A Schur complement for the quantum Blume–Capel model on an open chain of three sites

The bonds ⟨ij⟩ are 1–2, 2–3. For spins 1, H = Σ J SᵢᶻSⱼᶻ + Σ D (Sᵢᶻ)² − Σ h Sᵢˣ. Enclose the lowest eigenvalue E₀ for
  (a) J = −1; D = 3; h = 4
  (b) J = −1; D = 4; h = 4

Bounds, including intermediate ones, are rounded outwards (lower ones down, upper ones up). Percentages come from the rounded numbers as printed.

(a) To avoid roots, write each coefficient as ψ times √2 for every site with Sᶻ = 0. No off-diagonal element is positive, so by Perron–Frobenius some ground state is nonnegative and has every symmetry. Up to the site permutation (1 3), and flipping all spins, the amplitudes (with their weights) are ψ₁ on ↑↑↑ (2), ψ₂ on ↑↑0 (8), ψ₃ on ↑↑↓ (4), ψ₄ on ↑0↑ (4), ψ₅ on ↑00 (16), ψ₆ on ↑0↓ (4), ψ₇ on ↑↓↑ (2), ψ₈ on ↑↓0 (8), ψ₉ on 0↑0 (8), ψ₁₀ on 000 (8). The weight w counts the configurations that share an amplitude, times 2 for each site with Sᶻ = 0. H is symmetric for the squared norm Σ wψ², and ⟨H⟩ = Σ wψ(Hψ)/Σ wψ². On the amplitudes, H acts as
  (Hψ)₁ = 7ψ₁ − 8ψ₂ − 4ψ₄
  (Hψ)₂ = −2ψ₁ + 5ψ₂ − 2ψ₃ − 4ψ₅ − 4ψ₉
  (Hψ)₃ = −4ψ₂ + 9ψ₃ − 4ψ₆ − 4ψ₈
  (Hψ)₄ = −2ψ₁ + 6ψ₄ − 8ψ₅ − 2ψ₇
  (Hψ)₅ = −2ψ₂ − 2ψ₄ + 3ψ₅ − 2ψ₆ − 2ψ₈ − 4ψ₁₀
  (Hψ)₆ = −4ψ₃ − 8ψ₅ + 6ψ₆
  (Hψ)₇ = −4ψ₄ + 11ψ₇ − 8ψ₈
  (Hψ)₈ = −2ψ₃ − 4ψ₅ − 2ψ₇ + 7ψ₈ − 4ψ₉
  (Hψ)₉ = −4ψ₂ − 4ψ₈ + 3ψ₉ − 4ψ₁₀
  (Hψ)₁₀ = −8ψ₅ − 4ψ₉

Single out ψ₁₀, which has the lowest diagonal entry. Call its index a, and write Hₐₖ for the coefficient of ψₖ in (Hψ)ₐ. The block Q of the other amplitudes has no positive off-diagonal element. So for any positive vector u, it exceeds the diagonal matrix of the ratios dₖ = (Qu)ₖ/uₖ by a sum of squares. Eliminating those amplitudes then proves H ≥ E, if E is below every dₖ and Σₖ HₐₖHₖₐ/(dₖ − E) ≤ Hₐₐ − E. With u = (1, …, 1) the ratios are −5, −7, −3, −6, −5, −6, −1, −5, −5, and E = −9.94 passes:
  32/(−5 + 9.94) + 16/(−5 + 9.94) ≤ 9.7166 ≤ 9.94.

With u = (9, 11, 7, 10, 14, 10, 6, 9, 14) the ratios are −65/9, −89/11, −57/7, −41/5, −19/7, −8, −23/3, −25/3, −19/7, and E = −8.42 passes:
  32/(−19/7 + 8.42) + 16/(−19/7 + 8.42) ≤ 8.4127 ≤ 8.42.

For an upper bound, ψ = (5, 7, 4, 6, 9, 6, 4, 6, 9, 13) has Hψ = (−45, −55, −40, −54, −75, −52, −28, −46, −77, −108) and ⟨H⟩ = (−450 − 3080 − 640 − 1296 − 10800 − 1248 − 224 − 2208 − 5544 − 11232)/(50 + 392 + 64 + 144 + 1296 + 144 + 32 + 288 + 648 + 1352) = −2623/315 ≤ −8.3269. Second-order perturbation theory, Hₐₐ − Σₖ HₐₖHₖₐ/(Hₖₖ − Hₐₐ), gives −32/3 − 16/3 = −16, provably too low.

Hence −8.42 ≤ E₀ ≤ −8.3269, a gap of 1.1% of the trial energy's depth below the best unsymmetrized configuration (at 0). Numerically (uncertified) E₀ ≈ −8.3344, so the lower bound has 92% of the slack.

(b) Now
  (Hψ)₁ = 10ψ₁ − 8ψ₂ − 4ψ₄
  (Hψ)₂ = −2ψ₁ + 7ψ₂ − 2ψ₃ − 4ψ₅ − 4ψ₉
  (Hψ)₃ = −4ψ₂ + 12ψ₃ − 4ψ₆ − 4ψ₈
  (Hψ)₄ = −2ψ₁ + 8ψ₄ − 8ψ₅ − 2ψ₇
  (Hψ)₅ = −2ψ₂ − 2ψ₄ + 4ψ₅ − 2ψ₆ − 2ψ₈ − 4ψ₁₀
  (Hψ)₆ = −4ψ₃ − 8ψ₅ + 8ψ₆
  (Hψ)₇ = −4ψ₄ + 14ψ₇ − 8ψ₈
  (Hψ)₈ = −2ψ₃ − 4ψ₅ − 2ψ₇ + 9ψ₈ − 4ψ₉
  (Hψ)₉ = −4ψ₂ − 4ψ₈ + 4ψ₉ − 4ψ₁₀
  (Hψ)₁₀ = −8ψ₅ − 4ψ₉

Single out ψ₁₀. With u = (1, …, 1) the ratios are −2, −5, 0, −4, −4, −4, 2, −3, −4, and E = −9.23 passes:
  32/(−4 + 9.23) + 16/(−4 + 9.23) ≤ 9.1779 ≤ 9.23.

With u = (12, 17, 10, 16, 25, 16, 9, 15, 25) the ratios are −20/3, −125/17, −36/5, −57/8, −28/25, −7, −58/9, −103/15, −28/25, and E = −7.52 passes:
  32/(−28/25 + 7.52) + 16/(−28/25 + 7.52) ≤ 7.5000 ≤ 7.52.

For an upper bound, ψ = (4, 7, 4, 6, 10, 6, 3, 6, 10, 16) has Hψ = (−40, −47, −28, −46, −74, −48, −30, −40, −76, −120) and ⟨H⟩ = (−320 − 2632 − 448 − 1104 − 11840 − 1152 − 180 − 1920 − 6080 − 15360)/(32 + 392 + 64 + 144 + 1600 + 144 + 18 + 288 + 800 + 2048) ≤ −7.4206. Second-order perturbation theory gives −8 − 4 = −12, provably too low.

Hence −7.52 ≤ E₀ ≤ −7.4206, a gap of 1.3% of the trial energy's depth below the best unsymmetrized configuration (at 0). Numerically E₀ ≈ −7.4283, so the lower bound has 92% of the slack.